A waveguide of width 2 with one bulge

x | 0 | 3 | 9 | 13 | 16
ceiling | 2 | 0 | −2 | −1 | −3
floor | 0 | −1 | −3 | −4 | −5

Two hard walls run straight between these heights, and level beyond them. Bound the eigenvalues λₙ of −∇² below the continuum.

Bounds are rounded outwards (lower ones down, upper ones up), and all levels with the potential V are rounded down. Gaps and percentages come from the printed numbers.

The continuum's edge is π²/4 = 2.467401. A cross-section of width w costs at least V = π²/w², so the lowest level of −f″ + Vf is a lower bound. Trial states f(x) times the local transverse ground state instead see W = V + (π²(a² + ab + b²)/3 + (a − b)²/4)/w², where a and b are the floor's and ceiling's slopes. So every level of −f″ + Wf is an upper bound (Born–Huang).

x | w | a, b | Ww²
0 to 3 | 2 to 1 | −1/3, −2/3 | 34π²/27 + 1/36 = 12.46
3 to 9 | 1 | −1/3, −1/3 | 10π²/9 = 10.97
9 to 13 | 1 to 3 | −1/4, 1/4 | 49π²/48 + 1/16 = 10.14
13 to 16 | 3 to 2 | −1/3, −2/3 | 34π²/27 + 1/36 = 12.46

At the energy edge − κ², the solution that decays on the left starts with f′/f = κ. By Sturm, a level lies lower exactly if f has a node or ends with f′/f < −κ. In unit steps, integrate with each step's least V at κ = 1, and with its largest W at κ = 0.5. The integration carries unrounded values.

to x | w there | least V | f′/f | largest W | f′/f
1 | 5/3 | 2.467 | 1.000 | 4.484 | 1.433
2 | 4/3 | 3.553 | 1.415 | 7.007 | 2.177
3 | 1 | 5.552 | 2.008 | 12.456 | 3.198
4 | 1 | 9.870 | 2.895 | 10.966 | 2.958
5 | 1 | 9.870 | 2.899 | 10.966 | 2.958
6 | 1 | 9.870 | 2.899 | 10.966 | 2.958
7 | 1 | 9.870 | 2.899 | 10.966 | 2.958
8 | 1 | 9.870 | 2.899 | 10.966 | 2.958
9 | 1 | 9.870 | 2.899 | 10.966 | 2.958
10 | 3/2 | 4.386 | 1.738 | 10.138 | 2.815
11 | 2 | 2.467 | 1.076 | 4.506 | 1.558
12 | 5/2 | 1.579 | 0.581 | 2.534 | 0.765
13 | 3 | 1.097 | 0.094 | 1.622 | 0.007
14 | 8/3 | 1.097 | −0.299 | 1.752 | −0.543
15 | 7/3 | 1.388 | −0.549 | 2.288 | −1.008
16 | 2 | 1.813 | −0.470 | 3.114 | −1.446

The first ends above −1 with no node, so no level is below 1.467. The second ends below −0.5, so λ₁ ≤ 2.218. These and finer steps give these levels, where with V only the first is a bound:

step | levels with V | with W
1 | 1.483, 2.254 | 2.208
1/4 | 1.609, 2.4151 | 1.947
1/32 | 1.654, 2.4523 | 1.887

Cutting off a lead 1.5 widths down with a Robin wall of coefficient κ leaves a tail that costs at least its threshold minus κ². So λₙ is at least the smaller of that and the cut region's n-th level, which finite elements bound by Lehmann–Goerisch. The same functions, with tails that decay at the rate κ, give upper bounds. Binding is the edge minus the upper bound.

n | κ | lower | upper | binding/edge | gap/binding
1 | 0.7898 | 1.84335 | 1.84336 | 25.3% | 0.0016%

Neumann cuts at x = 0 and 16 leave level 2 at or above 2.604, so exactly one level lies below the edge. Of the binding energy of λ₁, in steps of 1/32, V gives 130%, and W gives 93%. The stepped V also has one spurious level.